Confinement by zero-point motion across flat valleys

(a) A particle in four dimensions has H = −∇² + V with V = x²z²/2 + 2x²u² + 18y²z² + 8z²u² (ħ²/2m = 1). E₀ is its lowest energy. V vanishes along every axis. Show that the spectrum is discrete all the same, and enclose E₀.
(b) As in (a), with V = 2x²z² + 2x²u² + 18y²z² + 8z²u².
(c) As in (a), with V = 8x²z² + 2x²u² + 18y²z² + 8z²u².

Bounds are rounded outwards (lower ones down, upper ones up), and the constant 1.018 is rounded down. Percentage gaps come from the rounded numbers as printed.

(a) Split each term 2kx²y² of V into equal halves. One borrows a share s of y's kinetic energy, with −s∂²/∂y² + kx²y² ≥ √(sk)|x|, and the other borrows likewise from x. What is left separates, and −μ∂²/∂x² + g|x| ≥ 1.018(μg²)^(1/3) by the first zero of Ai′. That operator has a discrete spectrum, so H has too.

Let x lend 4/25, y lend 16/25, z lend 4/25 and u lend 9/25 to each term that contains it. Then
  x: μ = 1 − 2(4/25) = 17/25, g = √((4/25)·(1/4)) + √((9/25)·1) = 1/5 + 3/5 = 4/5, μg² = 272/625
  y: μ = 1 − (16/25) = 9/25, g = √((4/25)·9) = 6/5, μg² = 324/625
  z: μ = 1 − 3(4/25) = 13/25, g = √((4/25)·(1/4)) + √((16/25)·9) + √((9/25)·4) = 1/5 + 12/5 + 6/5 = 19/5, μg² = 4693/625
  u: μ = 1 − 2(9/25) = 7/25, g = √((4/25)·1) + √((4/25)·4) = 2/5 + 4/5 = 6/5, μg² = 252/625
so E₀ ≥ 1.018[(272/625)^(1/3) + (324/625)^(1/3) + (4693/625)^(1/3) + (252/625)^(1/3)] > 4.33.

Upper bound. Let ψ² be Gaussian with variances (α, β, δ, ε) and mean 0, so that its kinetic energy is 1/(4α) + 1/(4β) + 1/(4δ) + 1/(4ε). Here ⟨V⟩ = αδ/2 + 2αε + 18βδ + 8δε. With α = 2/3, β = 1/3, δ = 1/6 and ε = 1/3, E₀ ≤ (3/8 + 3/4 + 3/2 + 3/4) + (1/18 + 4/9 + 1 + 4/9) = 383/72 < 5.32.

So 4.33 ≤ E₀ ≤ 5.32, a gap of 19% of the upper bound.

(b) Let x lend 1/4, y lend 25/36, z lend 1/9 and u lend 1/4 to each term that contains it. Then
  x: μ = 1 − 2(1/4) = 1/2, g = √((1/9)·1) + √((1/4)·1) = 1/3 + 1/2 = 5/6, μg² = 25/72
  y: μ = 1 − (25/36) = 11/36, g = √((1/9)·9) = 1, μg² = 11/36
  z: μ = 1 − 3(1/9) = 2/3, g = √((1/4)·1) + √((25/36)·9) + √((1/4)·4) = 1/2 + 5/2 + 1 = 4, μg² = 32/3
  u: μ = 1 − 2(1/4) = 1/2, g = √((1/4)·1) + √((1/9)·4) = 1/2 + 2/3 = 7/6, μg² = 49/72
so E₀ ≥ 1.018[(25/72)^(1/3) + (11/36)^(1/3) + (32/3)^(1/3) + (49/72)^(1/3)] > 4.53.

Upper bound. Here ⟨V⟩ = 2αδ + 2αε + 18βδ + 8δε. With α = 2/3, β = 1/3, δ = 1/6 and ε = 1/3, E₀ ≤ (3/8 + 3/4 + 3/2 + 3/4) + (2/9 + 4/9 + 1 + 4/9) = 395/72 < 5.49.

So 4.53 ≤ E₀ ≤ 5.49, a gap of 17% of the upper bound.

(c) Let x lend 1/4, y lend 9/16, z lend 9/64 and u lend 1/4 to each term that contains it. Then
  x: μ = 1 − 2(1/4) = 1/2, g = √((9/64)·4) + √((1/4)·1) = 3/4 + 1/2 = 5/4, μg² = 25/32
  y: μ = 1 − (9/16) = 7/16, g = √((9/64)·9) = 9/8, μg² = 567/1024
  z: μ = 1 − 3(9/64) = 37/64, g = √((1/4)·4) + √((9/16)·9) + √((1/4)·4) = 1 + 9/4 + 1 = 17/4, μg² = 10693/1024
  u: μ = 1 − 2(1/4) = 1/2, g = √((1/4)·1) + √((9/64)·4) = 1/2 + 3/4 = 5/4, μg² = 25/32
so E₀ ≥ 1.018[(25/32)^(1/3) + (567/1024)^(1/3) + (10693/1024)^(1/3) + (25/32)^(1/3)] > 4.93.

Upper bound. Here ⟨V⟩ = 8αδ + 2αε + 18βδ + 8δε. With α = 1/3, β = 1/3, δ = 1/6 and ε = 1/3, E₀ ≤ (3/4 + 3/4 + 3/2 + 3/4) + (4/9 + 2/9 + 1 + 4/9) = 211/36 < 5.87.

So 4.93 ≤ E₀ ≤ 5.87, a gap of 16% of the upper bound.